Spin conditions in density-matrix bounds: CaSi, (4e, 6o)

The bond length is set to 2.79 Å. H is the Coulomb Hamiltonian of 4 electrons in the 6 natural orbitals of a CASSCF/def2-TZVP solution, averaged equally over ³A₂ and ¹A₁, with 15 inner orbitals (9 a₁, 3 b₁, 3 b₂) kept full. This finite model is defined by its integrals in double precision, and its lower bounds say nothing about the continuum.

Orbitals (C2v labels; main atomic weights; outer means beyond the valence shells):
1 (a₁): σ; Ca 4s 48%, Si 3p 40%
2 (b₁), 3 (b₂): Si 3pπ
4 (a₁): σ*; Si 3p 52%, Ca 4s 33%
5 (b₁), 6 (b₂): partly outer π

The determinant Φ with occupations |211000⟩ and unpaired spins up lies at −965.5965 hartree. E is H's lowest triplet eigenvalue, in millihartree (mEh) from there, and −E will be called the correlation energy. How much does each way of imposing the spin tighten the lower bound, and can the bounds order the triplet and the singlet of this H?

Energy bounds are rounded outwards (lower ones down, upper ones up). The gaps and percentages that follow come from the printed numbers, and are rounded up where marked ≤.

⟨H⟩ is linear in the one- and two-electron density matrices (the moments), so its minimum under conditions that every state obeys is a lower bound, here certified in interval arithmetic. The minimizing moments are called the optimum. With annihilators a, occupations n = a†a and their total N, ⟨B†B⟩ ≥ 0 for any linear combination B of monomials aa (D), a†a† (Q) or a†a (G). For aaa (T1) or a†aa (T2), the three-electron terms cancel in ⟨B†B + BB†⟩ ≥ 0. T2′ is ⟨B†B + CC†⟩ ≥ 0, where C is of type a†aa and B adds single annihilators to it.

Full CI (28 ³A₂ functions) gives a state Ψ with the leading weights |211000⟩ 0.738, |011200⟩ 0.128, |111100⟩ 0.115, |101110⟩ 0.0051, |110101⟩ 0.0051, |200011⟩ 0.0026 and occupations 1.608, 0.990, 0.990, 0.385, 0.013, 0.013. Ψ proves E ≤ −53.633 and is numerically exact, so a lower bound's gap to that is its own slack. The lowest singlet (¹A₁, led by |220000⟩ 0.420, |202000⟩ 0.420) is at most −18.281 and the lowest quintet (⁵A₂, led by |111100⟩ 0.993, |100111⟩ 0.0057) is at most −37.7.

With only ⟨X(N − 4)⟩ = 0, for X = 1 or a†a, every spin is admitted. ⟨X(S_z − 1)⟩ = 0 admits every S ≥ 1. ⟨S²⟩ = 2 on spin-averaged moments admits mixtures, such as 2/3 singlet and 1/3 quintet (2/3×0 + 1/3×6 = 2). Those trial states give 2/3×(−18.281) + 1/3×(−37.7) ≈ −24.8, which is above E, so this mixture does no harm. One can also fix ⟨S²⟩ together with any S_z of the triplet. In the top component, S_z = 1, which is Ψ's and has 3 ↑ and 1 ↓ electrons, ⟨S₋S₊⟩ = 2 − 1×2 = 0, so ⟨XS₊⟩ = 0 as well.

Lower bounds on E, with gaps over the correlation energy:
imposed | moments | DQG | DQG+T1 | DQG+T1+T2′ | seconds | ⟨S²⟩ at DQG
no spin | 120 | −59.72 (11%) | −58.72 (9.5%) | −54.135 (0.94%) | 0.08/0.1/0.5 | 1.91
S², averaged | 120 | −59.69 (11%) | −58.31 (8.7%) | −54.128 (0.92%) | 0.09/0.1/0.5 | 2.00
S_z = 1 alone | 276 | −54.868 (2.3%) | −54.212 (1.1%) | −53.639 (0.011%) | 0.2/0.3/1.6 | 2.04
S², S_z = 0 | 276 | −58.87 (9.8%) | −57.71 (7.6%) | −53.995 (0.67%) | 0.1/0.2/0.9 | 2.00
S², S_z = 1, S₊ | 276 | −54.740 (2.1%) | −54.137 (0.94%) | −53.635 (≤ 0.0038%) | 0.1/0.2/1.1 | 2.00

The top component closes 82% of the averaged DQG gap.

With S_z = 1 alone, the DQG optimum breaks ⟨XS₊⟩ = 0 for X = a†₃↓a₃↑.
term of XS₊ | Ψ | that optimum
a†₁↑a†₃↓a₃↑a₁↓ | −0.026 | −0.023
a†₂↑a†₃↓a₃↑a₂↓ | 0.029 | 0.031
n₃↓ − n₃↑n₃↓ | 0.029 | 0.034
a†₃↓a†₄↑a₄↓a₃↑ | −0.031 | −0.026
a†₃↓a†₅↑a₅↓a₃↑ | 0.000 | 0.000
a†₃↓a†₆↑a₆↓a₃↑ | 0.000 | 0.000
sum | 0.001 (0 before rounding) | 0.016

Even in the top component, the DQG optimum violates T1, for example on orbitals 1 [σ], 3 [Si 3pπ] and 6 [partly outer π]. For B = a₆↑a₃↑a₁↑ (braces are anticommutators), {B†, B} = n₁↑n₃↑n₆↑ + (1−n₁↑)(1−n₃↑)(1−n₆↑) = 1 − n₁↑ − n₃↑ − n₆↑ + n₁↑n₃↑ + n₁↑n₆↑ + n₃↑n₆↑ has the rounded mean 0.0000 in Ψ, but −0.0014 in that optimum. Alone, this inequality gives E ≥ −54.731, closing 0.8% of the gap.

There too, the DQG optimum violates T2, for example on orbitals 3 [Si 3pπ] and 5, 6 [partly outer π]. For B = a†₅↑a₆↑a₃↑, {B†, B} = n₃↑(1−n₅↑)n₆↑ + (1−n₃↑)n₅↑(1−n₆↑) = n₅↑ − n₃↑n₅↑ + n₃↑n₆↑ − n₅↑n₆↑ has the mean 0.0019 in Ψ, but −0.0016 in that optimum. Alone, this inequality gives E ≥ −54.710, closing 2.7% of the gap.

With averaged moments, the DQG optimum violates T1, for example on orbitals 1 [σ], 2 [Si 3pπ] and 4 [σ*]. Take B₁ = a₂↑a₁↓a₁↑ and B₂ = a₄↑a₂↓a₁↑.
rounded mean of | averaged Ψ | DQG
{B₁†, B₁} = n₁↑n₁↓n₂↑ + (1−n₁↑)(1−n₁↓)(1−n₂↑) = 1 − n₁↑ − n₁↓ − n₂↑ + n₁↑n₁↓ + n₁↑n₂↑ + n₁↓n₂↑ | 0.436 | 0.485
{B₂†, B₂} = n₁↑n₂↓n₄↑ + (1−n₁↑)(1−n₂↓)(1−n₄↑) | 0.060 | 0.020
{B₁†, B₂} = [n₁↑ + (1−n₁↑)]a†₁↓a†₂↑a₄↑a₂↓ = a†₁↓a†₂↑a₄↑a₂↓ | −0.138 | −0.124
In the last column the cross term's size exceeds the Cauchy–Schwarz limit √(0.485×0.020) = 0.098. For B = B₁ + 3B₂, ⟨B†B + BB†⟩ = 0.485 + 9×0.020 − 6×0.124 = −0.079, against 0.148 in the averaged Ψ.

The singlet is bounded with averaged moments and ⟨S²⟩ = 0. With the top component's bounds and the two trial energies, that encloses its height above the triplet.
conditions | singlet ≥ | at least | at most
DQG | −23.80 | −23.80 − (−53.633) = 29.833 | −18.281 − (−54.740) = 36.459
DQG+T1 | −23.24 | −23.24 − (−53.633) = 30.393 | −18.281 − (−54.137) = 35.856
DQG+T1+T2′ | −18.865 | −18.865 − (−53.633) = 34.768 | −18.281 − (−53.635) = 35.354
DQG proves that the triplet is the lower of the two in these orbitals, and the last rung pins the splitting to a width of 0.586, or 1.7% of the trial energies' difference.